# A lower bound from sets of anticommuting Pauli strings: the out-of-plane π and unpaired electrons of the thioformyl radical with its S–C–H angle at 85°

The thioformyl radical (CHS, SMILES [CH]=S), with its S–C–H angle set to 85°. It lies in the xy plane. Bond lengths in Å: C–S 1.56. We keep 3 electrons in 3 localized ROHF/def2-SVP orbitals of the doublet, and freeze the other 20. Filled in the mean field: 1 = πz(C–S). Half filled: 2 = π*(C–S). Empty: 3 = πz*(C–S). Only the repulsion integrals that round to at least 20 millihartree in size are kept, and the mean field of the others is included in h.

H = Σ h_pq E_pq + ½ Σ (pq|rs) (E_pq E_rs − δ_qr E_ps), where E_pq = a†_p↑ a_q↑ + a†_p↓ a_q↓. It is defined by these rounded integrals, in units of 5 millihartree, with h_pq = h_qp and (pq|rs) = (qp|rs) = (rs|pq). Any others are zero.
h11 = −252, h22 = −223, h33 = −177, h13 = 12
(11|11) = 86, (11|22) = 74, (11|33) = 76, (22|22) = 82, (22|33) = 69, (33|33) = 102
(13|13) = 18
(11|13) = −6, (22|13) = −6, (33|13) = 17

Proved bounds are rounded outwards, and the gaps between them come from the printed numbers. Means, estimates and other approximate numbers below are rounded one at a time, so a list of them can miss its exact total in the last digit, and one that shows as zero may just be small. The bounds and gains that are used to compare choices come from unrounded coefficients, so a proof with rounded ones can differ from them. Choices that are combined are tuned again together, so their gains do not simply add.

The aim is to bound the lowest energy E with two up and one down electron from below, mainly by using which terms of H anticommute.

## Pauli strings

Give each spin orbital a qubit, and write a string as its 3 up qubits, a dot and its 3 down qubits. The Jordan–Wigner mapping turns an occupation into (1 − Z)/2, and a hop a†_p a_q + a†_q a_p into (XZ…ZX + YZ…ZY)/2, running from p to q. With fixed numbers of up and down electrons, exchanging X and Y in a half that has an even number of each, as all of ours do, leaves a string's mean unchanged. So we may add up the coefficients of such equivalent strings, and later use whichever of them is convenient. Then E is the mean, in the ground state, of
−374.5 + 34 ZII·III + 19.5 IZI·III − 5 IIZ·III + 34 III·ZII + 19.5 III·IZI − 5 III·IIZ + 18.5 ZZI·III + 14.5 ZIZ·III + 21.5 ZII·ZII + 18.5 ZII·IZI + 19 ZII·IIZ + 17.25 IZZ·III + 18.5 IZI·ZII + 20.5 IZI·IZI + 17.25 IZI·IIZ + 19 IIZ·ZII + 17.25 IIZ·IZI + 25.5 IIZ·IIZ + 18.5 III·ZZI + 14.5 III·ZIZ + 17.25 III·IZZ + 3 XIX·III + 11.5 XZX·III + 3 XZX·ZII + 3 XZX·IZI − 8.5 XZX·IIZ + 3 III·XIX + 11.5 III·XZX + 3 ZII·XZX + 3 IZI·XZX − 8.5 IIZ·XZX + 18 XZX·XZX

Each string P has P² = 1, so 1 ± P = (1 ± P)²/2 is a square. Bounding every string by itself gives E ≥ −374.5 − 470.5 = −845.

## A trial state

H is small enough to diagonalize numerically, so we use the ground state and its energy to choose a short trial state, allowing up to nine configurations and 36 determinants in all. For an upper bound, mix these configurations, where |2↑0⟩ means a†_1↑ a†_1↓ a†_2↑ acting on the vacuum, and so on:
φ1 = |2↑0⟩
φ2 = |0↑2⟩
The determinant |2↑0⟩ has the energy −2·252 − 223 + 86 + 2·74 = −493. By the Slater–Condon rules, the lower triangle of ⟨φi|H + 493|φj⟩ is
φ1: 0
φ2: 18, 156
Take ψ = 10 φ1 − φ2. Then ⟨ψ|H + 493|ψ⟩ = −204 and ⟨ψ|ψ⟩ = 101, so E ≤ −493 − 204/101 ≤ −495.01.

## Using the numbers of electrons

A term c P wastes |c| + c ⟨P⟩, which we work out, like the later slacks and sums of squares, from unrounded means. In ψ, the strings with only Z waste about 277.5, because they can't all take their best signs at once, and the others waste 72.4. But the numbers of electrons are fixed, so
M↑ = 1 + ZII·III + IZI·III + IIZ·III
M↓ = −1 + III·ZII + III·IZI + III·IIZ
are zero. So we can add ½ (M B + B M) for any B, which is the product M B without the pairs of strings that anticommute. Each string in B adds its coefficient to all its products with a single Z, so it can reduce several of them at once. We can also subtract a product (1 ± P)(1 ± P′) of commuting strings, which is a square, and wastes little if one factor nearly vanishes in ψ. We let B have a constant, each single Z and each hop with a nonzero (pq|rr), and allow every product in which P and P′ are single Z, or are ZZ that share a Z. We expect good multiples to cancel the strings whose signs are wrong for ψ, and to leave large ones with the right sign, as the next step will need those. To find the multiples, we don't use ψ, but look ahead, and tune them for a high bound together with sets of anticommuting strings of any size, with a small penalty on the products. We keep those multiples throughout, though others may suit single strings or pairs better. With multiples that were tuned numerically, together with anticommuting sets, adding
M↑ (−1.25 − 2.75 ZII·III − 15.75 IZI·III − 1.5 IIZ·III − 19 III·ZII − 17.25 III·IZI − 17.75 III·IIZ − 3 XZX·III − 3 III·XZX) + M↓ (−11 − 1.25 ZII·III + 0.5 IZI·III − 4.5 IIZ·III − 5.25 III·ZII − 8.75 III·IZI − 8.5 III·IIZ)
and subtracting
1.25(1 + ZII·III)(1 + III·ZII) + 3.25(1 − IIZ·III)(1 − III·IIZ) + 4.5(1 − IIZ·ZII)(1 − IIZ·IZI)
leaves the constant −416.25 and these strings.

| string | coefficient | mean in ψ |
| --- | --- | --- |
| ZII·III | 30 | −0.98 |
| IZI·III | 2 | −1.00 |
| III·ZII | 8 | −0.98 |
| III·IIZ | −22 | 0.98 |
| ZIZ·III | 10.25 | −1.00 |
| IZI·IZI | 3.75 | −1.00 |
| III·ZIZ | 0.75 | −1.00 |
| XZX·III | 8.5 | 0.00 |
| XZX·ZII | 3 | 0.00 |
| XZX·IZI | 3 | 0.00 |
| XZX·IIZ | −8.5 | 0.00 |
| III·XIX | 3 | 0.00 |
| III·XZX | 8.5 | 0.00 |
| IIZ·XZX | −11.5 | 0.00 |
| XZX·XZX | 18 | −0.20 |

The products waste about 0.4. Now the strings with only Z waste about 1.2 and the others 60.4, and bounding each by itself gives E ≥ −416.25 − 140.75 = −557.

## Pairs of anticommuting strings

Two strings anticommute when the number of places at which they have different letters, neither of them I, is odd. If all the strings in A = Σ c P anticommute with each other, their cross terms cancel and A² = Σ c². So for any r ≥ √(Σ c²), r + A ≥ (r + A)²/2r ≥ 0, and the whole set costs r in place of Σ |c|. We take r to be that root, rounded up. A small term x that joins a large term z then adds only about x²/2z. So we expect a string whose mean is small to do best with a partner that is large and already has the right sign. A large string can be divided among several sets, and it is best divided in proportion to the sizes of its partners.

Searching numerically through the 22 inequivalent pairs for the best bound, and then dropping any that add little, gives these.

| set | r | slack in ψ |
| --- | --- | --- |
| 3.8 ZII·III + 3 XZX·ZII | 4.85 | 1.13 |
| 3.8 ZII·III + 3 XZX·IZI | 4.85 | 1.13 |
| 10.8 ZII·III − 8.5 XZX·IIZ | 13.75 | 3.16 |
| 3.4 III·ZII + 3 III·XIX | 4.54 | 1.21 |
| −10.8 III·IIZ + 8.5 III·XZX | 13.75 | 3.16 |
| 4.6 III·ZII − 4 IIZ·XZX | 6.1 | 1.59 |
| 8.5 XZX·III − 7.5 IIZ·XZX | 11.34 | 11.34 |
| 11.6 ZII·III + 9.2 XZX·XZX | 14.81 | 1.62 |
| −11.2 III·IIZ + 8.8 XZX·XZX | 14.25 | 1.53 |

That leaves, outside any set,
2 IZI·III + 10.25 ZIZ·III + 3.75 IZI·IZI + 0.75 III·ZIZ
whose sizes add up to 16.75, with a slack of about 0.00 in ψ.
Hence E ≥ −416.25 − 4.85 − 4.85 − 13.75 − 4.54 − 13.75 − 6.1 − 11.34 − 14.81 − 14.25 − 16.75 = −521.24.

## Larger sets

The same square shows that the means of anticommuting strings obey the uncertainty relation Σ ⟨P⟩² ≤ 1. The bound above, with its best shares, would be reached if each string had the mean −c/r of its set, or ±1 outside any set. A larger set can help only if those means break the relation. Repeat the numerical search, with sets of any size. Its result includes three larger sets. The table has those, and for comparison one random set, cut to its three largest strings. The last column is what each would add alone to the pairs' bound (computed, not proved).

| source | strings | means that reach the bound | their sum of squares | the same sum in ψ | gain |
| --- | --- | --- | --- | --- | --- |
| the search | III·IIZ, IIZ·XZX, XZX·XZX | 0.79, 0.66, −0.62 | 1.44 | 1.00 | 2.4 |
| the search | ZII·III, XZX·IIZ, XZX·XZX | −0.79, 0.62, −0.62 | 1.38 | 1.00 | 3.5 |
| the search | ZII·III, XZX·ZII, XZX·XZX | −0.79, −0.62, −0.62 | 1.38 | 1.00 | 1.6 |
| random | III·ZII, IIZ·XZX, XZX·XZX | −0.75, 0.66, −0.62 | 1.38 | 1.00 | 1.4 |

In full, that search gives these sets.

| set | r | slack in ψ |
| --- | --- | --- |
| 9.8 ZII·III + 8.5 XZX·III | 12.98 | 3.37 |
| 3.5 ZII·III + 3 XZX·IZI | 4.61 | 1.18 |
| −3.7 III·IIZ + 3 III·XIX | 4.77 | 1.14 |
| 8 III·ZII + 8.5 III·XZX | 11.68 | 3.84 |
| 4.4 ZII·III + 3 XZX·ZII + 2.3 XZX·XZX | 5.81 | 1.04 |
| 12.3 ZII·III − 8.5 XZX·IIZ + 6.4 XZX·XZX | 16.27 | 2.95 |
| −18.3 III·IIZ − 11.5 IIZ·XZX + 9.3 XZX·XZX | 23.53 | 3.75 |

That leaves, outside any set,
2 IZI·III + 10.25 ZIZ·III + 3.75 IZI·IZI + 0.75 III·ZIZ
whose sizes add up to 16.75, with a slack of about 0.00 in ψ.
Hence E ≥ −416.25 − 12.98 − 4.61 − 4.77 − 11.68 − 5.81 − 16.27 − 23.53 − 16.75 = −512.65.

## Result

So −512.65 ≤ E ≤ −495.01 is proved for this Hamiltonian. The window is 17.64 wide (about 88 millihartree). Diagonalizing in floating point gives E ≈ −495.23, which isn't part of the proof.

# The same method for the out-of-plane π and unpaired electrons of the thioformyl radical with its S–C–H angle at 105°

The thioformyl radical (CHS, SMILES [CH]=S), with its S–C–H angle set to 105°. It lies in the xy plane. Bond lengths in Å: C–S 1.56. We keep 3 electrons in 3 localized ROHF/def2-SVP orbitals of the doublet, and freeze the other 20. Filled in the mean field: 1 = πz(C–S). Half filled: 2 = π*(C–S). Empty: 3 = πz*(C–S). Only the repulsion integrals that round to at least 20 millihartree in size are kept, and the mean field of the others is included in h.

H = Σ h_pq E_pq + ½ Σ (pq|rs) (E_pq E_rs − δ_qr E_ps), where E_pq = a†_p↑ a_q↑ + a†_p↓ a_q↓. It is defined by these rounded integrals, in units of 5 millihartree, with h_pq = h_qp and (pq|rs) = (qp|rs) = (rs|pq). Any others are zero.
h11 = −242, h22 = −213, h33 = −190, h13 = −2
(11|11) = 84, (11|22) = 70, (11|33) = 79, (22|22) = 81, (22|33) = 79, (33|33) = 97
(13|13) = 21, (23|23) = 5
(11|13) = −4, (22|13) = 6, (33|13) = 15

The aim is to bound the lowest energy E with two up and one down electron from below, mainly by using which terms of H anticommute.

## Pauli strings

Give each spin orbital a qubit, and write a string as its 3 up qubits, a dot and its 3 down qubits. With fixed numbers of up and down electrons, exchanging X and Y in a half that has an even number of each, as all of ours do, leaves a string's mean unchanged. So we may add up the coefficients of such equivalent strings, and later use whichever of them is convenient. Then E is the mean, in the ground state, of
−364.5 + 30.75 ZII·III + 13 IZI·III − 1.75 IIZ·III + 30.75 III·ZII + 13 III·IZI − 1.75 III·IIZ + 17.5 ZZI·III + 14.5 ZIZ·III + 21 ZII·ZII + 17.5 ZII·IZI + 19.75 ZII·IIZ + 18.5 IZZ·III + 17.5 IZI·ZII + 20.25 IZI·IZI + 19.75 IZI·IIZ + 19.75 IIZ·ZII + 19.75 IIZ·IZI + 24.25 IIZ·IIZ + 17.5 III·ZZI + 14.5 III·ZIZ + 18.5 III·IZZ − 3 XIX·III + 9.5 XZX·III + 2 XZX·ZII − 3 XZX·IZI − 7.5 XZX·IIZ − 3 III·XIX + 9.5 III·XZX + 2 ZII·XZX − 3 IZI·XZX − 7.5 IIZ·XZX + 21 XZX·XZX + 5 IXX·IXX

Bounding every string by itself gives E ≥ −364.5 − 447.5 = −812.

## A trial state

H is small enough to diagonalize numerically, so we use the ground state and its energy to choose a short trial state, allowing up to nine configurations and 36 determinants in all. For an upper bound, mix these configurations, where |2↑0⟩ means a†_1↑ a†_1↓ a†_2↑ acting on the vacuum, and so on:
φ1 = |2↑0⟩
φ2 = |0↑2⟩
The determinant |2↑0⟩ has the energy −2·242 − 213 + 84 + 2·70 = −473. By the Slater–Condon rules, the lower triangle of ⟨φi|H + 473|φj⟩ is
φ1: 0
φ2: 21, 130
Take ψ = 20 φ1 − 3 φ2. Then ⟨ψ|H + 473|ψ⟩ = −1350 and ⟨ψ|ψ⟩ = 409, so E ≤ −473 − 1350/409 ≤ −476.30.

## Using the numbers of electrons

A term c P wastes |c| + c ⟨P⟩, which we work out, like the later slacks and sums of squares, from unrounded means. In ψ, the strings with only Z waste about 265.9, because they can't all take their best signs at once, and the others waste 69.8. But the numbers of electrons are fixed, so
M↑ = 1 + ZII·III + IZI·III + IIZ·III
M↓ = −1 + III·ZII + III·IZI + III·IIZ
are zero. So we can add ½ (M B + B M) for any B, which is the product M B without the pairs of strings that anticommute. With multiples that were tuned numerically, together with anticommuting sets, adding
M↑ (−2.5 − 10.5 ZII·III − 10.5 IZI·III − 4 IIZ·III − 17.5 III·ZII − 17.5 III·IZI − 19.75 III·IIZ) + M↓ (−9 − 2.25 IIZ·III + 0.75 III·ZII − 11.25 III·IZI − 7.25 III·IIZ + 3 XZX·III + 3 III·XZX)
and subtracting
3.5(1 + ZII·III)(1 + III·ZII) + 2.25(1 − IIZ·III)(1 − III·IIZ)
leaves the constant −406.5 and these strings.

| string | coefficient | mean in ψ |
| --- | --- | --- |
| ZII·III | 14.25 | −0.96 |
| IIZ·III | −3.75 | 0.96 |
| III·IZI | −2.25 | 1.00 |
| III·IIZ | −21 | 0.96 |
| ZZI·III | −3.5 | 0.96 |
| IZZ·III | 4 | −0.96 |
| IZI·IZI | 2.75 | −1.00 |
| III·ZZI | 7 | −0.96 |
| III·ZIZ | 8 | −1.00 |
| XIX·III | −3 | 0.00 |
| XZX·III | 6.5 | 0.00 |
| XZX·ZII | 5 | 0.00 |
| XZX·IIZ | −4.5 | 0.00 |
| III·XZX | 6.5 | 0.00 |
| ZII·XZX | 2 | 0.00 |
| IZI·XZX | −3 | 0.00 |
| IIZ·XZX | −7.5 | 0.00 |
| XZX·XZX | 21 | −0.29 |
| IXX·IXX | 5 | 0.00 |

The products waste about 0.5. Now the strings with only Z waste about 2.4 and the others 57.8, and bounding each by itself gives E ≥ −406.5 − 130.5 = −537.

## Pairs of anticommuting strings

Searching numerically through the 57 inequivalent pairs for the best bound, and then dropping any that add little, gives these.

| set | r | slack in ψ |
| --- | --- | --- |
| −2.95 IIZ·III − 3 XIX·III | 4.21 | 1.39 |
| 6.35 ZII·III + 6.5 XZX·III | 9.09 | 3.02 |
| 4 IZZ·III + 3.9 XZX·ZII | 5.59 | 1.77 |
| 3.5 ZII·III − 3.6 XZX·IIZ | 5.03 | 1.68 |
| −0.8 IIZ·III − 0.9 XZX·IIZ | 1.21 | 0.45 |
| −6.3 III·IIZ + 6.5 III·XZX | 9.06 | 3.04 |
| 2.9 III·ZZI − 3 IZI·XZX | 4.18 | 1.41 |
| −3.2 III·IIZ − 3.3 IIZ·XZX | 4.6 | 1.54 |
| 4.1 III·ZZI − 4.2 IIZ·XZX | 5.87 | 1.95 |
| 4.4 ZII·III + 4.5 XZX·XZX | 6.3 | 0.77 |
| −11.5 III·IIZ + 11.8 XZX·XZX | 16.48 | 2.02 |
| −3.5 ZZI·III + 3.6 XZX·XZX | 5.03 | 0.63 |
| 1.1 XZX·ZII + 1.1 XZX·XZX | 1.56 | 1.24 |
| −2.25 III·IZI + 1.1 IXX·IXX | 2.51 | 0.26 |
| 8 III·ZIZ + 3.9 IXX·IXX | 8.9 | 0.90 |

That leaves, outside any set,
2.75 IZI·IZI + 2 ZII·XZX
whose sizes add up to 4.75, with a slack of about 2.00 in ψ.
Hence E ≥ −406.5 − 4.21 − 9.09 − 5.59 − 5.03 − 1.21 − 9.06 − 4.18 − 4.6 − 5.87 − 6.3 − 16.48 − 5.03 − 1.56 − 2.51 − 8.9 − 4.75 = −500.87.

## Larger sets

Repeat the numerical search, with sets of any size. Its result includes seven larger sets. The table has the three with the largest r, and for comparison four random sets, cut to their three largest strings. The last column is what each would add alone to the pairs' bound (computed, not proved).

| source | strings | means that reach the bound | their sum of squares | the same sum in ψ | gain |
| --- | --- | --- | --- | --- | --- |
| the search | III·IIZ, IIZ·XZX, XZX·XZX, IXX·IYY | 0.70, 0.72, −0.72, −0.44 | 1.71 | 1.00 | 4.2 |
| the search | ZII·III, XZX·ZII, XZX·XZX | −0.70, −0.70, −0.72 | 1.49 | 1.00 | 1.4 |
| the search | III·ZZI, III·XZX, IXX·IXX | −0.70, −0.72, −0.44 | 1.19 | 0.91 | 0.4 |
| random | III·IIZ, IZI·XZX, IXX·IYY | 0.70, 0.72, −0.44 | 1.19 | 0.91 | 0.3 |
| random | ZZI·III, XZX·III, IXX·IXX | 0.70, −0.72, −0.44 | 1.19 | 0.91 | 0.4 |
| random | IZZ·III, XZX·ZII, XZX·XZX | −0.72, −0.70, −0.72 | 1.51 | 1.00 | 1.8 |
| random | XZX·III, ZII·XZX, IXX·IXX | −0.72, −1.00, −0.44 | 1.71 | 0.00 | 0.8 |

In full, that search gives these sets.

| set | r | slack in ψ |
| --- | --- | --- |
| 4 IZZ·III − 3 XIX·III | 5 | 1.18 |
| 6.8 ZII·III + 6.5 XZX·III | 9.41 | 2.91 |
| 7.45 ZII·III + 5 XZX·ZII + 5 XZX·XZX | 10.28 | 1.69 |
| 7 III·ZZI + 6.5 III·XZX + IXX·IXX | 9.61 | 2.92 |
| −3.6 III·IIZ − 3 IZI·XZX + 0.5 IXX·IYY | 4.72 | 1.28 |
| −13.7 III·IIZ − 7.5 IIZ·XZX + 8.8 XZX·XZX + 2 IXX·IYY | 18.04 | 2.36 |
| −3.75 IIZ·III − 2.3 XZX·IIZ + 2.5 XZX·XZX + 0.5 IYY·IXX | 5.09 | 0.77 |
| −3.5 ZZI·III − 2.2 XZX·IIZ + 2.3 XZX·XZX + 0.5 IYY·IXX | 4.76 | 0.74 |
| −3.7 III·IIZ + 2 ZII·XZX + 2.4 XZX·XZX + 0.5 IYY·IXX | 4.87 | 0.63 |

That leaves, outside any set,
−2.25 III·IZI + 2.75 IZI·IZI + 8 III·ZIZ
whose sizes add up to 13, with a slack of about 0.00 in ψ.
Hence E ≥ −406.5 − 5 − 9.41 − 10.28 − 9.61 − 4.72 − 18.04 − 5.09 − 4.76 − 4.87 − 13 = −491.28.

## Result

So −491.28 ≤ E ≤ −476.30 is proved for this Hamiltonian. The window is 14.98 wide (about 75 millihartree). Diagonalizing in floating point gives E ≈ −476.55, which isn't part of the proof.

# The same method for the out-of-plane π and unpaired electrons of the thioformyl radical with its S–C–H angle at 145°

The thioformyl radical (CHS, SMILES [CH]=S), with its S–C–H angle set to 145°. It lies in the xy plane. Bond lengths in Å: C–S 1.56. We keep 3 electrons in 3 localized ROHF/def2-SVP orbitals of the doublet, and freeze the other 20. Filled in the mean field: 1 = πz(C–S). Half filled: 2 = π*(C–S). Empty: 3 = πz*(C–S). Only the repulsion integrals that round to at least 20 millihartree in size are kept, and the mean field of the others is included in h.

H = Σ h_pq E_pq + ½ Σ (pq|rs) (E_pq E_rs − δ_qr E_ps), where E_pq = a†_p↑ a_q↑ + a†_p↓ a_q↓. It is defined by these rounded integrals, in units of 5 millihartree, with h_pq = h_qp and (pq|rs) = (qp|rs) = (rs|pq). Any others are zero.
h11 = −240, h22 = −212, h33 = −197, h13 = −15
(11|11) = 83, (11|22) = 70, (11|33) = 81, (22|22) = 94, (22|33) = 84, (33|33) = 94
(13|13) = 23, (23|23) = 5
(22|13) = 15, (33|13) = 14

The aim is to bound the lowest energy E with two up and one down electron from below, mainly by using which terms of H anticommute.

## Pauli strings

Give each spin orbital a qubit, and write a string as its 3 up qubits, a dot and its 3 down qubits. With fixed numbers of up and down electrons, exchanging X and Y in a half that has an even number of each, as all of ours do, leaves a string's mean unchanged. So we may add up the coefficients of such equivalent strings, and later use whichever of them is convenient. Then E is the mean, in the ground state, of
−360.25 + 29.5 ZII·III + 6.75 IZI·III − 0.5 IIZ·III + 29.5 III·ZII + 6.75 III·IZI − 0.5 III·IIZ + 17.5 ZZI·III + 14.5 ZIZ·III + 20.75 ZII·ZII + 17.5 ZII·IZI + 20.25 ZII·IIZ + 19.75 IZZ·III + 17.5 IZI·ZII + 23.5 IZI·IZI + 21 IZI·IIZ + 20.25 IIZ·ZII + 21 IIZ·IZI + 23.5 IIZ·IIZ + 17.5 III·ZZI + 14.5 III·ZIZ + 19.75 III·IZZ − 7.5 XIX·III + 7 XZX·III − 7.5 XZX·IZI − 7 XZX·IIZ − 7.5 III·XIX + 7 III·XZX − 7.5 IZI·XZX − 7 IIZ·XZX + 23 XZX·XZX + 5 IXX·IXX

Bounding every string by itself gives E ≥ −360.25 − 448.25 = −808.5.

## A trial state

H is small enough to diagonalize numerically, so we use the ground state and its energy to choose a short trial state, allowing up to nine configurations and 36 determinants in all. For an upper bound, mix these configurations, where |2↑0⟩ means a†_1↑ a†_1↓ a†_2↑ acting on the vacuum, and so on:
φ1 = |2↑0⟩
φ2 = |0↑2⟩
The determinant |2↑0⟩ has the energy −2·240 − 212 + 83 + 2·70 = −469. By the Slater–Condon rules, the lower triangle of ⟨φi|H + 469|φj⟩ is
φ1: 0
φ2: 23, 120
Take ψ = 10 φ1 − 2 φ2. Then ⟨ψ|H + 469|ψ⟩ = −440 and ⟨ψ|ψ⟩ = 104, so E ≤ −469 − 440/104 ≤ −473.23.

## Using the numbers of electrons

A term c P wastes |c| + c ⟨P⟩, which we work out, like the later slacks and sums of squares, from unrounded means. In ψ, the strings with only Z waste about 258.1, because they can't all take their best signs at once, and the others waste 77.2. But the numbers of electrons are fixed, so
M↑ = 1 + ZII·III + IZI·III + IIZ·III
M↓ = −1 + III·ZII + III·IZI + III·IIZ
are zero. So we can add ½ (M B + B M) for any B, which is the product M B without the pairs of strings that anticommute. With multiples that were tuned numerically, together with anticommuting sets, adding
M↑ (−0.75 − 11.75 ZII·III − 6.5 IZI·III − 2.75 IIZ·III − 17.25 III·ZII − 17.75 III·IZI − 20.5 III·IIZ + 0.5 XZX·III + 0.5 III·XZX) + M↓ (−3.75 + 0.25 ZII·III − 0.5 IZI·III − 3 IIZ·III + 4.75 III·ZII − 7.75 III·IZI − 12 III·IIZ + 7.5 XZX·III + 7.5 III·XZX)
and subtracting
3.75(1 + ZII·III)(1 + III·ZII) + 0.25(1 + IZZ·III)(1 + IZI·IZI)
leaves the constant −397.25 and these strings.

| string | coefficient | mean in ψ |
| --- | --- | --- |
| ZII·III | 13 | −0.92 |
| IIZ·III | −1 | 0.92 |
| III·IZI | −7 | 1.00 |
| III·IIZ | −12.75 | 0.92 |
| ZZI·III | −0.75 | 0.92 |
| IZZ·III | 10.25 | −0.92 |
| IZI·ZII | −0.25 | 0.92 |
| IZI·IZI | 5 | −1.00 |
| III·ZZI | 14.5 | −0.92 |
| III·ZIZ | 7.25 | −1.00 |
| XIX·III | −7 | 0.00 |
| XZX·ZII | 7.5 | 0.00 |
| XZX·IIZ | 0.5 | 0.00 |
| ZII·XZX | 0.5 | 0.00 |
| IZI·XZX | −7 | 0.00 |
| IIZ·XZX | −6.5 | 0.00 |
| XZX·XZX | 23 | −0.38 |
| IXX·IXX | 5 | 0.00 |

The products waste about 0.6. Now the strings with only Z waste about 4.0 and the others 48.2, and bounding each by itself gives E ≥ −397.25 − 128.75 = −526.

## Pairs of anticommuting strings

Searching numerically through the 50 inequivalent pairs for the best bound, and then dropping any that add little, gives these.

| set | r | slack in ψ |
| --- | --- | --- |
| 7.35 IZZ·III − 7 XIX·III | 10.15 | 3.37 |
| 6.9 ZII·III + 6.6 XZX·ZII | 9.55 | 3.18 |
| −IIZ·III + 0.9 XZX·ZII | 1.35 | 0.43 |
| −6.65 III·IIZ − 7 IZI·XZX | 9.66 | 3.52 |
| −6.1 III·IIZ − 6.5 IIZ·XZX | 8.92 | 3.29 |
| 6.1 ZII·III + 5.8 XZX·XZX | 8.42 | 0.56 |
| −0.75 ZZI·III + 0.7 XZX·XZX | 1.03 | 0.07 |
| 2.9 IZZ·III + 2.7 XZX·XZX | 3.97 | 0.25 |
| 14.5 III·ZZI + 13.8 XZX·XZX | 20.02 | 1.33 |
| −7 III·IZI + 2.5 IXX·IXX | 7.44 | 0.44 |
| 7.25 III·ZIZ + 2.5 IXX·IXX | 7.67 | 0.42 |

That leaves, outside any set,
−0.25 IZI·ZII + 5 IZI·IZI + 0.5 XZX·IIZ + 0.5 ZII·XZX
whose sizes add up to 6.25, with a slack of about 1.02 in ψ.
Hence E ≥ −397.25 − 10.15 − 9.55 − 1.35 − 9.66 − 8.92 − 8.42 − 1.03 − 3.97 − 20.02 − 7.44 − 7.67 − 6.25 = −491.68.

## Larger sets

Repeat the numerical search, with sets of any size. Its result includes seven larger sets. The table has the three with the largest r, and for comparison four random sets, cut to their three largest strings. The last column is what each would add alone to the pairs' bound (computed, not proved).

| source | strings | means that reach the bound | their sum of squares | the same sum in ψ | gain |
| --- | --- | --- | --- | --- | --- |
| the search | ZII·III, XZX·ZII, XZX·XZX | −0.73, −0.69, −0.69 | 1.47 | 1.00 | 3.1 |
| the search | III·IIZ, IIZ·XZX, XZX·XZX, IXX·IYY | 0.69, 0.73, −0.69, −0.33 | 1.58 | 1.00 | 2.6 |
| the search | III·ZZI, IZI·XZX, IXX·IYY | −0.73, 0.73, −0.33 | 1.16 | 0.85 | 0.1 |
| random | III·IIZ, IZI·XZX, IXX·IYY | 0.69, 0.73, −0.33 | 1.11 | 0.85 | 0.3 |
| random | III·IIZ, XZX·XZX, IYY·IXX | 0.69, −0.69, −0.33 | 1.06 | 1.00 | 0.0 |
| random | XZX·ZII, XZX·XZX, IXX·IYY | −0.69, −0.69, −0.33 | 1.06 | 0.15 | 0.0 |
| random | IIZ·XZX, XZX·XZX, IXX·IYY | 0.73, −0.69, −0.33 | 1.11 | 0.15 | 0.1 |

In full, that search gives these sets.

| set | r | slack in ψ |
| --- | --- | --- |
| 9.05 IZZ·III − 7 XIX·III | 11.45 | 3.10 |
| 13 ZII·III + 6.6 XZX·ZII + 9 XZX·XZX | 17.14 | 1.68 |
| 1.2 IZZ·III + 0.5 XZX·IIZ + 0.8 XZX·XZX | 1.53 | 0.11 |
| 9.3 III·ZZI − 7 IZI·XZX + 1.6 IXX·IYY | 11.75 | 3.17 |
| −IIZ·III + 0.5 XZX·ZII + 0.7 XZX·XZX + 0.2 IXX·IYY | 1.34 | 0.15 |
| −0.75 ZZI·III + 0.4 XZX·ZII + 0.5 XZX·XZX + 0.1 IXX·IYY | 1 | 0.12 |
| −12.75 III·IIZ − 4.6 IIZ·XZX + 8.5 XZX·XZX + 2.2 IXX·IYY | 16.15 | 1.11 |
| 5.2 III·ZZI − 1.9 IIZ·XZX + 3.5 XZX·XZX + 0.9 IXX·IYY | 6.62 | 0.47 |

That leaves, outside any set,
−7 III·IZI − 0.25 IZI·ZII + 5 IZI·IZI + 7.25 III·ZIZ + 0.5 ZII·XZX
whose sizes add up to 20, with a slack of about 0.52 in ψ.
Hence E ≥ −397.25 − 11.45 − 17.14 − 1.53 − 11.75 − 1.34 − 1 − 16.15 − 6.62 − 20 = −484.23.

## Result

So −484.23 ≤ E ≤ −473.23 is proved for this Hamiltonian. The window is 11.00 wide (about 55 millihartree). Diagonalizing in floating point gives E ≈ −473.43, which isn't part of the proof.